Two-photon Rabi model with a Kerr term: fifth level of a sector

A doublet (σz = ±1, σ₊ = σ₋† = |↑⟩⟨↓|) couples to an untruncated oscillator a. In units of a's quantum,
H = a†a + σz + 0.25a†²a² + 0.1(a² + a†²)(σ₊ + σ₋).
Enclose the fifth-lowest eigenvalue E among the states that H connects to |0,↑⟩ (no quanta).

Bounds are rounded outwards (lower ones down, upper ones up). Gaps and percentage errors come from the printed numbers.

a²σ₋ annihilates |0,↑⟩, and a†²σ₋ and a†²σ₊ alternately generate |0,↑⟩, |2,↓⟩, |4,↑⟩, |6,↓⟩, |8,↑⟩, …. In this chain d(n) = ⟨n|H|n⟩ and β(n) = ⟨n−1|H|n⟩², counting sites from 0.
|4j,↑⟩: d(2j) = 4j + 1 + 0.25(4j)(4j−1) = 4j² + 3j + 1, β(2j) = 0.01(4j)(4j−1).
|4j+2,↓⟩: d(2j+1) = (4j+2) − 1 + 0.25(4j+2)(4j+1) = 4j² + 7j + 1.5, β(2j+1) = 0.01(4j+2)(4j+1).
Thus d = 1, 1.5, 8, 12.5, 23, 31.5, 46, 58.5, … and β = 0, 0.02, 0.12, 0.3, 0.56, 0.9, 1.32, 1.82, ….

For any weight q > 0, a link can lower the energy by at most qψ(n)² + (β/q)ψ(n−1)², by a completed square. So H ≥ diag R, with R(n) = d(n) − q(n) − β(n+1)/q(n+1) and q(0) = 0. For the tail, q(2j) = 1.6(4j) and q(2j+1) = 0.8(4j+2) give
R(2j) = 4j² + 3j + 1 − 1.6(4j) − 0.0125(4j+1) = 4j² − 3.45j + 0.9875,
R(2j+1) = 4j² + 7j + 1.5 − 0.8(4j+2) − 0.00625(4j+3) = 4j² + 3.775j − 0.11875.
Beyond site 7, R(n) ≥ R(8) = 51.1875 ≥ x = 22.947, so there the pivots of H − x, eliminated inwards by p(n) = d(n) − x − β(n+1)/p(n+1), are at least q(n). From q(8) = 25.6, rounding down:
p(7): 35.553 − 2.4/25.6 → 35.459
p(6): 23.053 − 1.82/35.459 → 23.001
p(5): 8.553 − 1.32/23.001 → 8.495
p(4): 0.053 − 0.9/8.495 → −0.053
p(3): −10.447 + 0.56/0.053 → 0.119
p(2): −14.947 − 0.3/0.119 → −17.469
p(1): −21.447 + 0.12/17.469 → −21.441
p(0): −21.947 + 0.02/21.441 → −21.947
With four negative pivots, Sylvester's law of inertia allows at most four levels below x, so E ≥ 22.947.

Cutting the chain after site 7 can only raise each level (Ritz). At x = 22.949, rounding up:
p(7): 35.551 → 35.551
p(6): 23.051 − 1.82/35.551 → 23
p(5): 8.551 − 1.32/23 → 8.494
p(4): 0.051 − 0.9/8.494 → −0.054
p(3): −10.449 + 0.56/0.054 → −0.078
p(2): −14.949 + 0.3/0.078 → −11.102
p(1): −21.449 + 0.12/11.102 → −21.438
p(0): −21.949 + 0.02/21.438 → −21.948
Five are negative, so E < 22.949.

Likewise, with more digits and enough sites to converge, for levels 1 to 6:
level | uncoupled | lower | upper
1 | 1 | 0.9616 | 0.9617
2 | 1.5 | 1.5198 | 1.5199
3 | 8 | 7.9520 | 7.9521
4 | 12.5 | 12.5129 | 12.5130
5 | 23 | 22.9477 | 22.9478
6 | 31.5 | 31.5145 | 31.5146
Levels 1 and 2 stay at least 0.558 apart.

Levels 4 to 6 have the mean spacing D ≈ 9.50. Each row is a separate certificate, whose pivots keep more digits than the worked ones.
last site kept | lower (pivots) | upper (chain cut there) | gap/D | time
4 | 22.94 | 23.06 | 0.013 | 4 ms
5 | 22.94761 | 22.94846 | 8.9e-5 | 4 ms
6 | 22.9477533 | 22.9477583 | 5.3e-7 | 4 ms
7 | 22.9477567330 | 22.9477567373 | 4.5e-10 | 4 ms

The uncertified eigenvector's largest weight is 98% on |8,↑⟩, with ⟨a†a⟩ ≈ 8.01 and ⟨σz⟩ ≈ 0.965. Second-order perturbation theory about site 4 gives 23 + 0.56/10.5 − 0.9/8.5 ≈ 22.94745, which is too low by 0.0032% of D.